Two qubits with YY coupling, and one mode with tilted coupling

With Pauli matrices X, Y, Z and an untruncated oscillator a, in units of a's quantum,
H = 1.5(Z₁ + Z₂) + 0.5Y₁Y₂ + a†a + (0.5(X₁ + X₂) + 0.25(Z₁ + Z₂))(a + a†).
Bound the ground energy E from below, by sums of squares and by constraints on the ground state's moments.

Bounds are rounded outwards (lower ones down, upper ones up). Gaps and percentages come from the printed numbers.

H is real and commutes with the relabelling (2 → 1, 1 → 2). A Ritz state with up to 12 quanta gives E ≤ −3.57718467, which is S ≈ 0.536 below the uncoupled level at −3.041. Dropping the square A†A with A = 0.5(X₁ + X₂) + 0.25(Z₁ + Z₂) + a leaves −0.625 + 1.5(Z₁ + Z₂) − 0.5(X₁X₂ − Y₁Y₂) − 0.25(X₁Z₂ + Z₁X₂) − 0.125Z₁Z₂, so E ≥ −3.9374, a gap of 0.67 S.

Any other squares A†A may be dropped too, if what remains acts on the qubits alone. Letting A combine a, a† and qubit operators of the same symmetry gives −3.5889, closing 97% of that gap. Further terms in A, the best pair first, with the runners-up in brackets:
Z₁Z₂a and Z₁Z₂a†: −3.5865, 97% closed (in their place, the pair with Y₁Y₂a would reach about −3.5868 and that with X₁X₂a −3.5868).

Pruned and rounded, such a certificate is H = R + Σ Qᵢⱼvᵢ†vⱼ, with Q positive semidefinite and given by its lower triangle:
v = (X₁ + X₂, i(Y₁ + Y₂), Z₁ + Z₂, X₁Z₂ + Z₁X₂, i(Y₁Z₂ + Z₁Y₂), a, Z₁Z₂a, Z₁Z₂a†),
Q = [0.109; −0.048, 0.028; 0.044, 0.001, 0.096; −0.08, 0.059, 0.04, 0.239; 0.102, −0.06, 0.01, −0.254, 0.308; 0.189, −0.062, 0.14, 0.017, 0.023, 0.469; 0.022, 0.017, 0.138, −0.061, 0.188, 0, 0.464; 0.045, −0.034, −0.028, −0.123, 0.123, 0, 0, 0.067].
Expanding reproduces H's terms with oscillators, here up to adjoints and relabelling:
X₁a: 0.189 + 0.188 + 0.123 = 0.5
Z₁a: 0.14 + 0.138 − 0.028 = 0.25
a†a: 0.469 + 0.464 + 0.067 = 1
iY₁a: 0.062 + 0.061 − 0.123 = 0
X₁Z₂a: 0.017 − 0.034 + 0.017 = 0
iY₁Z₂a: −0.022 + 0.045 − 0.023 = 0
What remains is R = −1.627 − 0.082(X₁ + X₂) + 1.176(Z₁ + Z₂) − 1.07X₁X₂ − 0.108(X₁Z₂ + Z₁X₂) − 0.442Y₁Y₂ + 0.452Z₁Z₂, whose lowest eigenvalue gives E ≥ −3.61. This short version closes 91% of the first gap.

Allowing every A that is linear in the oscillator is the same as minimizing ⟨H⟩ over moments of degree 2 with all ⟨A†A⟩ ≥ 0, and gives −3.5771880. An eigenstate also has ⟨[H, O]⟩ = 0.
A ground state has ⟨O†[H, O]⟩ ≥ 0 as well, since O cannot lower its energy. One case limits the fourth moment:
O = a²: ⟨X₁a†²a + X₂a†²a + 0.5(Z₁a†²a + Z₂a†²a) + 2a†²a²⟩ ≤ 0.

In the table O runs over the products whose commutator fits the degree, and ⟨Oᵢ†[H, Oⱼ]⟩ is a positive matrix. A row keeps the bound from a subset of its constraints if that came out higher.
constraints | moments | lower bound | gap/S | time
degree 2: squares | 33 | −3.5771880 | 6.2e-6 | 10 ms
and [H, O] | 33 | −3.5771871 | 4.5e-6 | 10 ms
and O†[H, O] | 33 | −3.5771871* | 4.5e-6 | 40 ms
degree 4: squares alone | 80 | −3.5771880 | 6.2e-6 | 30 ms
and O†[H, O] for O = a² | 80 | −3.5771860 | 2.5e-6 | 40 ms
and [H, O] | 80 | −3.57718493 | 4.9e-7 | 40 ms
and O†[H, O] | 80 | −3.57718493* | 4.9e-7 | 0.1 s
*Proved, but the solver was too inaccurate to tell whether these constraints give more.
Squares of degree 4 alone gain nothing, as their quartic terms cannot cancel. The solver's residuals are bounded with the ground state's ‖aᵏψ‖ ≤ 1.5ᵏ, which follows from taking those powers for O. Maximizing ⟨H⟩ under the last row's constraints gives E ≤ −3.5771844 with no trial state.

With ⟨H⟩ held below the Ritz bound, the sixth row encloses these moments of the equal mixture of ground states:
moment | first row's optimum (uncertified) | proved
⟨Z₁⟩ | −0.911 | [−0.9114, −0.9113]
⟨Y₁Y₂⟩ | −0.126 | [−0.1263, −0.1262]
⟨X₁a⟩ | −0.370 | [−0.3701, −0.3700]
⟨Z₁a⟩ | −0.706 | [−0.7064, −0.7063]
⟨a²⟩ | 0.723 | [0.7232, 0.7233]
⟨a†a⟩ | 0.667 | [0.6665, 0.6666]